Electrons at fillings 2/11, 1/3 and 3/7 of a Landau level that is 90% n = 1 and 10% n = 0, above a metal gate

Spin-polarized electrons on the infinite plane are confined to a Landau level that is 90% n = 1 and 10% n = 0, with ν particles per flux quantum. Lengths are in magnetic lengths ℓ, and energies in e²/ℓ. A metal plane at distance 0.8 gives each charge an opposite image. The pair potential is v(r) = 1/r − 1/√(r² + 2.56), with transform v̂(k) = 2π(1 − exp(−1.6k))/k. The level's form factor is F = 1 − (9/20)x, with x = k². We bound ε, the least interaction energy per particle less the uniform mean field, in this projected model.

Bounds are rounded outwards: lower ones and their terms down, and upper ones (the trial states' energies) up. Gaps and percentages come from the printed numbers.

The guiding centres Rⱼ have a structure factor s = ⟨|Σⱼ exp(ik·Rⱼ)|²⟩/N ≥ 0, averaged over angles and without the mean density's peak. Write x = k² and [f] = ∫s f exp(−x/2) dx. A particle has on average aₘ = 2ν − 2(−1)ᵐ + [Lₘ] ≥ 0 partners of relative angular momentum m, with Laguerre's Lₘ(x). The statistics make aₘ = 0 for even m. With U = (1 − (9/20)x)² v̂/(4π), ε = ε₀ + [U]/2, where ε₀ = −½∫U exp(−x/2) dx = −0.246296, rounded down. Since s ≥ 0, any W ≤ U has [W] ≤ [U]. A certificate is a W whose moment the constraints bound from below. Interval arithmetic proves each inequality for all x > 0.

Those are the pair constraints. For three-fermion operators O, ⟨O†O + OO†⟩ ≥ 0 gives matrix conditions on the same unknowns. T2 is for a pair with odd m and a hole with angular momentum j about it, up to some m + j. Its diagonal is aₘ/4 + [ψ] ≥ 1, where ψ = 2(i!/(i + l)!) xˡ Lᵢ⁽ˡ⁾(x)² exp(−x/2), i = min(m, j) and l = |m − j|. T1 is for three particles, up to some total angular momentum, and starts with 3a₁ + a₃ ≥ 16 − 16/(3ν).

ν = 2/11.
W = 0.162L₀ + 0.059L₁ + 0.097L₂ + 0.018L₃ = 0.336 − 0.307x + 0.151x²/2 − 0.018x³/6 ≤ U

x | 0.5 | 1 | 1.7 | 4 | 7.5 | 10 | 15
U | 0.2877 | 0.1207 | 0.0185 | 0.1535 | 1.017 | 1.925 | 4.260
W | 0.2010 | 0.1015 | 0.0176 | 0.1240 | 1.015 | 1.816 | 2.594

So [W] = 0.364 − 0.672ν + 0.059a₁ + 0.018a₃, and ε ≥ −0.24630 + 0.12090 = −0.12540.

ν = 1/3. Use T2 for m = 1 and j = 2, with ψ = x(2 − x)² exp(−x/2). The optimum with pair constraints alone violates it, with a₁/4 + [ψ] = 0.767.
W = 0.1049L₀ + 0.0285L₁ + 0.0723L₂ + 0.0058L₃ + 0.0216ψ = 0.2115 − 0.1905x + 0.0897x²/2 − 0.0058x³/6 + 0.0216ψ ≤ U

x | 0.5 | 1 | 2.3 | 4 | 5.4 | 7 | 12.1
U | 0.2877 | 0.1207 | 0.0004 | 0.1535 | 0.4293 | 0.8609 | 2.829
W | 0.1463 | 0.0780 | 0.0003 | 0.1520 | 0.4290 | 0.8582 | 2.823

So [W] = 0.3074 − 0.423ν + 0.0231a₁ + 0.0058a₃ + 0.0216(a₁/4 + [ψ] − 1), and ε ≥ −0.24630 + 0.08320 = −0.16310.

ν = 3/7. Use T2 for m = 1 and j = 2, with ψ = x(2 − x)² exp(−x/2). The optimum with pair constraints alone violates it, with a₁/4 + [ψ] = 0.727.
W = 0.1139L₀ + 0.0305L₁ + 0.0784L₂ + 0.0092L₃ + 0.0116ψ = 0.232 − 0.2149x + 0.106x²/2 − 0.0092x³/6 + 0.0116ψ ≤ U

x | 0.5 | 1 | 2.3 | 4 | 7.5 | 10 | 15
U | 0.2877 | 0.1207 | 0.0004 | 0.1535 | 1.017 | 1.925 | 4.260
W | 0.1478 | 0.0756 | 0.0002 | 0.1474 | 1.017 | 1.900 | 3.775

So [W] ≥ 0.15065 + 0.0116(a₁/4 + [ψ] − 1) + 0.0092(3a₁ + a₃ − 32/9), and ε ≥ −0.24630 + 0.07532 = −0.17098.

Upper bounds come from Hartree–Fock states. Uniform occupation gives νε₀, and each density wave adds its direct energy less its exchange. Each crystal starts as named and is iterated towards self-consistency, which changes its pattern where marked. One crystal that converged poorly is left out.

State | ν = 2/11 | ν = 1/3 | ν = 3/7
uniform occupation | −0.0447 | −0.0820 | −0.1055
stripes | −0.0905 (period 5) | −0.1302 (period 4.6) | −0.1486 (period 4.5)
triangular Wigner crystal | −0.1057 | −0.1389 | −0.1506
triangular crystal of 2-particle bubbles | −0.0966 (relaxed to a honeycomb) | −0.1261 | −0.1497
triangular crystal of 3-particle bubbles | – | – | −0.1362

Optimized lower bounds follow, first from the pair constraints up to a given m, and last with one group of them left out.

Constraints | ν = 2/11 | ν = 1/3 | ν = 3/7 | Time
s ≥ 0 alone | −0.2463 | −0.2463 | −0.2463 | –
m ≤ 1 | −0.2463 | −0.2463 | −0.2463 | 0.04 s
m ≤ 3 | −0.1245 | −0.1662 | −0.1807 | 0.04 s
m ≤ 5 | −0.1137 | −0.1662 | −0.1781 | 0.04 s
m ≤ 7 | −0.1120 | −0.1662 | −0.1781 | 0.07 s
m ≤ 11 | −0.1118 | −0.1646 | −0.1766 | 0.07 s
m ≤ 15 | −0.1117 | −0.1639 | −0.1762 | 0.1 s
m ≤ 19 | −0.1117 | −0.1639 | −0.1762 | 0.1 s
pairs and T1 to 15 | −0.1117 | −0.1639 | −0.1682 | 0.2 s
pairs and T2 to 4 | −0.1117 | −0.1609 | −0.1743 | 0.1 s
pairs and T2 to 10 | −0.1116 | −0.1526 | −0.1660 | 0.3 s
pairs and T1 to 15 and T2 to 16 | −0.1114 | −0.1517 | −0.1651 | 1.3 s
m ≤ 19 without the statistics' zeros | −0.1117 | −0.1656 | −0.1803 | –
m ≤ 19 without aₘ ≥ 0 | −0.1459 | −0.1645 | −0.1762 | –

With gaps relative to the best trial state's gain over uniform occupation:
At ν = 2/11, −0.1114 ≤ ε ≤ −0.1057 (9.3%); T1 and T2 close 5.0% of the gap that pairs leave.
At ν = 1/3, −0.1517 ≤ ε ≤ −0.1389 (22%); T1 and T2 close 49% of the gap that pairs leave.
At ν = 3/7, −0.1651 ≤ ε ≤ −0.1506 (32%); T1 and T2 close 43% of the gap that pairs leave.

The first amplitudes at the relaxations' optima are uncertified, and 0 means under 0.0005.

m | 1 | 3 | 5 | 7
pseudopotential Vₘ | 0.124 | 0.0582 | 0.0215 | 0.0116
ν = 2/11: aₘ with pair constraints | 0 | 0 | 0 | 0
with T1 and T2 | 0 | 0 | 0 | 0.57
in the best trial state | 0.01 | 0.09 | 0.46 | 1.09
ν = 1/3: aₘ with pair constraints | 0.12 | 0 | 5.11 | 1.18
with T1 and T2 | 0.02 | 1.37 | 2.53 | 1.36
in the best trial state | 0.28 | 1.40 | 2.08 | 1.52
ν = 3/7: aₘ with pair constraints | 0.78 | 0.24 | 5.14 | 1.65
with T1 and T2 | 0.64 | 1.63 | 2.68 | 1.72
in the best trial state | 0.74 | 2.21 | 2.08 | 1.27